Ground-state phase diagram of the hard-core lattice gas on the honeycomb lattice

The infinite honeycomb lattice consists of the integer points (x, y) with x − y not divisible by 3, with metric R² = x² + xy + y². Each site has an occupation n = 0 or 1, and H = Σ V nᵢnⱼ − Σ μ nᵢ, counting each pair once, with couplings labelled by symmetry class. No two particles may form a pair of class 1, 2, 3, 4 or 5.

class | R² | example | pairs per site
1 | 1 | (1,0) to (0,1) | 3/2
2 | 3 | (2,0) to (0,1) | 3
3 | 4 | (−1,0) to (1,0) | 3/2
4 | 7 | (−2,0) to (0,1) | 3
5 | 9 | (−2,0) to (1,0) | 3
6 | 12 | (−2,0) to (0,2) | 3
8 | 16 | (−2,0) to (2,0) | 3/2

Bound the ground-state energy per site, E₀, for all real V₆, V₈ and μ.

With spatial averages θ = ⟨n⟩ and P = ⟨nᵢnⱼ⟩, the energy per site is E = −μθ + 3V₆P₆ + (3/2)V₈P₈. An inequality that holds in every state of a small cluster can be averaged over all the cluster's symmetry images. That makes it a linear constraint on these moments in any configuration, periodic or not. Below, a, b, c, … are the values on a cluster's sites, in order, and brackets give the classes of their pairs.

On the right triangle a (−2,0), b (2,0), c (0,2) [bc excluded; ac in class 6; ab in 8], the integer N = b+c−a has ⟨N⟩ = θ and ⟨N²⟩ = 3θ − 2P₆ − 2P₈, so N(N−1) ≥ 0 gives L₁ = θ − P₆ − P₈ ≥ 0.
On the 12-site cluster a (0,−2), b (2,−2), c (0,−1), d (1,−1), e (−2,0), f (−1,0), g (1,0), k (2,0), l (−1,1), m (0,1), o (−2,2), p (0,2) [57 pairs excluded; ak, ao, be, bp, ep, ko in 6; ap, bo, ek in 8], N = a+b+c+d+e+f+g+k+l+m+o+p has ⟨N⟩ = 12θ and ⟨N²⟩ = 12θ + 12P₆ + 6P₈, so (N−1)(N−2) ≥ 0 gives L₂ = 1 − 12θ + 6P₆ + 3P₈ ≥ 0.
On a (2,−2), b (0,−1), c (1,−1), d (3,−1), e (−2,0), f (−1,0), g (1,0), k (2,0), l (−1,1), m (0,1), o (2,1), p (−2,2), r (0,2), s (1,2), t (−2,3), u (−1,3), add these lines, whose means follow the arrows:
  u − (b + c + f + g + k + l + m + o + p + r + s) → −10θ
  bo + fs + kp − cu → 2P₆
  −2du → −2P₈
  bs + fo + op − bu − 2eu → 0, in a further class 7, with R² = 13
  2de − (at + dt) → 0, in a further class 10, with R² = 21
Over 51 allowed states the least sum is −1, so L₃ = 1 − 10θ + 2P₆ − 2P₈ ≥ 0.
On a (2,−2), b (3,−2), c (0,−1), d (1,−1), e (3,−1), f (4,−1), g (−1,0), k (1,0), l (2,0), m (4,0), o (−1,1), p (0,1), r (2,1), s (3,1), t (0,2), u (1,2), v (3,2), w (−1,3), β (1,3), γ (2,3), add:
  −(a + d + g + m + o + s + β + γ) − 2(k + l + p + r + t + u) → −20θ
  2oβ + at + bg + fγ + gu + mt + pγ − (eo + eβ) → 6P₆
  −2(bv + cf + ew) → −6P₈
  au + gr + kγ + mp − (bo + eg + eγ + fβ) → 0, in class 7
  2(gβ + oγ) − (bβ + cs + dv + fo) → 0, in a further class 9, with R² = 19
  2(cβ + ov) − (av + bγ + cm + fg) → 0, in class 10
  2gγ − 2cv → 0, in a further class 12, with R² = 27
Over 115 allowed states the least sum is −2, so L₄ = 1 − 10θ + 3P₆ − 3P₈ ≥ 0.
On a (2,−2), b (3,−2), c (0,−1), d (1,−1), e (3,−1), f (4,−1), g (−1,0), k (1,0), l (2,0), m (4,0), o (−1,1), p (0,1), r (2,1), s (3,1), t (0,2), u (1,2), v (3,2), w (−1,3), β (1,3), γ (2,3), ζ (−1,4), η (0,4), add:
  −2(o + w) − 3(a + b + v + γ) − 5(d + e + s + β) − 8(k + l + p + r + t + u) → −84θ
  3(at + bu + kv + pγ) + 2(ds + dw + eo + eβ + oβ + sw) → 24P₆
  2dβ − (ew + os) − 2gζ − 5(cf + mη) → −12P₈
  3(au + bt + kγ + pv) − 3(cw + dm + fβ + oη) → 0, in class 7
  5(cβ + dη) + 2(fw + mo) − (eζ + gs) − 3(cm + cζ + fη + gη) → 0, in class 10
Over 171 allowed states the least sum is −8, so L₅ = 2 − 21θ + 6P₆ − 3P₈ ≥ 0.
On a (1,−3), b (0,−2), c (2,−2), d (3,−2), e (0,−1), f (1,−1), g (3,−1), k (−2,0), l (−1,0), m (1,0), o (2,0), p (4,0), r (−3,1), s (−1,1), t (0,1), u (2,1), v (3,1), w (−2,2), β (0,2), γ (1,2), ζ (−2,3), η (−1,3), κ (1,3), ξ (0,4), add:
  2(b + k + v + κ) + a + f + o + p + r + s + β + ξ − 4(d + e + l + m + t + u + γ + ζ) → −16θ
  4(dl + dγ + eu + eζ + lγ + uζ) + 2(ag + cp + rη + wξ) − (as + fr + oξ + pβ) − 2(bo + fv + kβ + sκ) − 5(cβ + fη + gs + ow) → 0, in class 6
  −4(cw + gη) − 6(ar + pξ) − 7(bβ + fκ + ko + sv) → −48P₈
  4(eγ + lu) − (at + ds + dβ + fζ + mr + mξ + oζ + pt) → 0, in class 7
  5(au + ep + lξ + rγ) − (aβ + fξ + or + ps) − 2(bγ + bη + cκ + eκ + gk + ku + lv + vw) → 0, in class 10
  4dζ − (aγ + eξ + lp + ru) → 0, in a further class 11, with R² = 25
  2(ap + rξ) − (aζ + dr + dξ + pζ) → 0, in class 12
Over 315 allowed states the least sum is −4, so L₆ = 1 − 4θ − 12P₈ ≥ 0.

These, with the obvious P₆ ≥ 0 and P₈ ≥ 0, enclose a polytope with 9 vertices. As E is linear, its least value at a vertex bounds E₀ from below.

vertex | k with Lₖ = 0 | θ | P₆ | P₈ | E
I | 1 | 0 | 0 | 0 | 0
II | 1, 3 | 1/8 | 1/8 | 0 | (3V₆ − μ)/8
III | 3, 4, 5 | 1/10 | 1/30 | 1/30 | (2V₆ + V₈ − 2μ)/20
IV | 2, 4, 5 | 1/11 | 0 | 1/33 | (V₈ − 2μ)/22
V | 4, 6 | 1/12 | 0 | 1/18 | (V₈ − μ)/12
VI | 2 | 1/12 | 0 | 0 | −μ/12
VII | 1, 6 | 1/16 | 0 | 1/16 | (3V₈ − 2μ)/32
VIII | 2, 3, 5 | 1/9 | 1/18 | 0 | (3V₆ − 2μ)/18
IX | 1, 3, 4, 6 | 1/10 | 1/20 | 1/20 | (6V₆ + 3V₈ − 4μ)/40

Periodic structures realize these:
I: the empty lattice.
II: particles only at (1,0), with periods (2,2), (−2,4) (8-site 2×2 cell).
III: particles only where 7x − y ≡ 1, 5 mod 30 (20-site cell).
IV: particles only where 4x − y ≡ 1, 17 mod 33 (22-site cell).
V: particles only where 4x − y ≡ 1, 17 mod 36 (24-site cell).
VI: particles only at (4,0), (0,1), with periods (3,3), (6,−6) (24-site cell).
VII: particles only at (0,1), (0,5), with periods (4,4), (−4,8) (32-site 4×4 cell).

No structure was found for VIII or IX, so the bounds do not meet everywhere. At μ = 1, V₆ = 0, V₈ = −1, for example, IX and V give −7/40 ≤ E₀ ≤ −1/6, a gap of 5.0% of the range of the realized vertices' energies, −1/6 to 0. A realized vertex is a ground state wherever no adjacent vertex (in brackets) is lower:
I: 3V₆ ≥ μ (II), μ ≤ 0 (VI), 3V₈ ≥ 2μ (VII).
II: μ ≥ 3V₆ (I), μ ≥ 15V₆ (VIII), 3V₈ + μ ≥ 9V₆ (IX).
III: 2μ ≥ 22V₆ + V₈ (IV), 12V₆ ≥ 9V₈ + 2μ (VIII), 2V₆ + V₈ ≥ 0 (IX).
IV: 22V₆ + V₈ ≥ 2μ (III), 5V₈ + μ ≥ 0 (V), μ ≥ 6V₈ (VI), 33V₆ ≥ 9V₈ + 4μ (VIII).
V: 5V₈ + μ ≤ 0 (IV), V₈ + 2μ ≥ 0 (VII), 18V₆ ≥ V₈ + 2μ (IX).
VI: μ ≥ 0 (I), 6V₈ ≥ μ (IV), 6V₆ ≥ μ (VIII).
VII: 2μ ≥ 3V₈ (I), V₈ + 2μ ≤ 0 (V), 8V₆ ≥ V₈ + 2μ (IX).

The last table starts from the box in which each moment has its own range, and admits the Lₖ by cluster size. It counts the region's vertices and those that a structure realizes. The searches whose results were kept took 0.3 s, with candidate clusters and inequalities already listed.

inequalities | vertices | realized | relative volume
none | 8 | 1 | 6280
up to 3 sites | 4 | 1 | 1050
up to 12 sites | 4 | 2 | 1.61
up to 16 sites | 6 | 3 | 1.05
up to 20 sites | 8 | 4 | 1.023
up to 22 sites | 8 | 5 | 1.021
up to 24 sites | 9 | 7 | 1.00